Lowest level of a polyomino of 16 squares with free and hard walls

· · · A · ·
· B C D · ·
· E F G H I
J K L M N ·
· · O P · ·

In the union of these 16 unit squares, a particle has the energy ∫|∇ψ|² + ∮αψ², so that ∂ψ/∂n + αψ = 0 on the boundary. Here α = ∞ (hard, ψ = 0) along the left of BE; and α = 0 (free, or Neumann) on every other wall. Bound the lowest eigenvalue λ, in the continuum. How does λ respond to a change of one wall?

Bounds are rounded outwards (lower ones down, upper ones up). Gaps come from the printed bounds.

Along a straight run of squares, the energy per unit probability is at least the lowest level of an interval with the same length and end coefficients.

direction | runs | length | α at the ends | level ≥
along x | A | 1 | 0, 0 | 0
along x | BCD | 3 | 0, ∞ | 0.2741
along x | EFGHI | 5 | 0, ∞ | 0.0986
along x | JKLMN | 5 | 0, 0 | 0
along x | OP | 2 | 0, 0 | 0
along y | ADGMP | 5 | 0, 0 | 0
along y | BEK | 3 | 0, 0 | 0
along y | CFLO | 4 | 0, 0 | 0
along y | HN | 2 | 0, 0 | 0
along y | I, J | 1 | 0, 0 | 0

No square's two runs are cheaper than A's, so slicing gives only λ ≥ 0.

From above, try a piecewise bilinear ψ with these corner values:

 ·  ·  · 13 13  ·  ·
 ·  0  6 12 13  ·  ·
 ·  0  6 11 14 17 18
 2  0  7 12 15 17 18
 2  4  9 13 15 16  ·
 ·  · 12 13 14  ·  ·

Summed over A to P, ∫|∇ψ|² = (4 + 216 + 184 + 28 + 256 + 156 + 60 + 40 + 6 + 40 + 274 + 136 + 40 + 16 + 60 + 16)/6 = 766/3 and ∫ψ² = (5854 + 432 + 2848 + 5638 + 508 + 2994 + 6114 + 8950 + 11028 + 160 + 1036 + 3850 + 6826 + 8938 + 4998 + 6814)/36 = 19247/9. So λ ≤ 2298/19247 ≤ 0.1194.

Hersch's method gives each shared edge its own number p, and adds p∫ψ² over that edge to the energy on one side and −p∫ψ² on the other, which changes nothing in total. Each square then separates into intervals with these Robin coefficients at their ends (α at walls), and λ is at least the lowest square's level. The table gives each interval's two coefficients and its ground state, with rounded constants and coordinates measured within the square, and adds up the exact levels, each rounded down.

square | x ends: ground state | y ends: ground state | level ≥
A | (0, 0): 1 | (0.09, 0): cos(0.296(1−y)) | 0.0873
B | (∞, −0.92): sin(0.486x) | (−0.14, 0): cosh(0.383(1−y)) | 0.2361 − 0.1468 = 0.0893
C | (0.92, −0.34): sin(0.473x + 0.47) | (−0.13, 0): cosh(0.369(1−y)) | 0.2233 − 0.1359 = 0.0874
D | (0.34, 0): cos(0.552(1−x)) | (−0.12, −0.09): cosh(0.463(1−y) − 0.20) | 0.3047 − 0.2140 = 0.0907
E | (∞, −0.58): sin(1.08x) | (−0.85, 0.14): cosh(1.03(1−y) + 0.14) | 1.1592 − 1.0648 = 0.0944
F | (0.58, −0.27): sin(0.373x + 0.57) | (−0.16, 0.13): cosh(0.227(1−y) + 0.65) | 0.1389 − 0.0514 = 0.0875
G | (0.27, −0.18): cos(0.200x − 0.93) | (−0.06, 0.12): cos(0.228y + 0.26) | 0.0401 + 0.0517 = 0.0918
H | (0.18, −0.09): cos(0.268x − 0.59) | (0.02, 0): cos(0.141(1−y)) | 0.0716 + 0.0198 = 0.0914
I | (0.09, 0): cos(0.296(1−x)) | (0, 0): 1 | 0.0873
J | (0, 0.09): cos(0.296x) | (0, 0): 1 | 0.0873
K | (−0.09, −0.42): cosh(0.752x − 0.12) | (0, 0.85): cos(0.810y) | −0.5648 + 0.6555 = 0.0907
L | (0.42, −0.17): cos(0.406x − 0.80) | (−0.2, 0.16): cosh(0.270(1−y) + 0.68) | 0.1647 − 0.0730 = 0.0917
M | (0.17, −0.12): cos(0.171x − 0.78) | (0, 0.06): cos(0.243y) | 0.0291 + 0.0588 = 0.0879
N | (0.12, 0): cos(0.340(1−x)) | (0, −0.02): cosh(0.142y) | 0.1153 − 0.0202 = 0.0951
O | (0, −0.09): cosh(0.305x) | (0, 0.2): cos(0.433y) | −0.0928 + 0.1873 = 0.0945
P | (0.09, 0): cos(0.296(1−x)) | (0, 0): 1 | 0.0873

Hence λ ≥ 0.0873, set by A, I, J and P. Subdividing tightens this. Each row below uses the optimal p on its grid for the lower bound, and Rayleigh–Ritz with piecewise biquadratic functions for the upper one. Graded parts grow as 1:3:5:… from both ends.

parts per side | numbers p | functions | lower | upper | gap/upper | time
1 | 21 | 82 | 0.0902 | 0.1096 | 18% | 7 ms
2 equal | 106 | 292 | 0.0960 | 0.1077 | 11% | 10 ms
4 graded | 468 | 1096 | 0.1008 | 0.1059 | 4.8% | 40 ms
8 graded | 1960 | 4240 | 0.1030 | 0.1051 | 2.0% | 0.2 s
16 graded | 8016 | 16672 | 0.10398 | 0.10480 | 0.78% | 1.0 s

With a single wall changed, the same two methods give these enclosures of λ, for six of the 16 walls.

wall | α | lower | upper
bottom of JK | 0 → ∞ | 0.1477 | 0.1504
top of BC | 0 → ∞ | 0.1582 | 0.1611
top of J | 0 → ∞ | 0.1121 | 0.1123
top of A | 0 → ∞ | 0.1401 | 0.1417
bottom of OP | 0 → ∞ | 0.1962 | 0.1971
right of I | 0 → ∞ | 0.1783 | 0.1804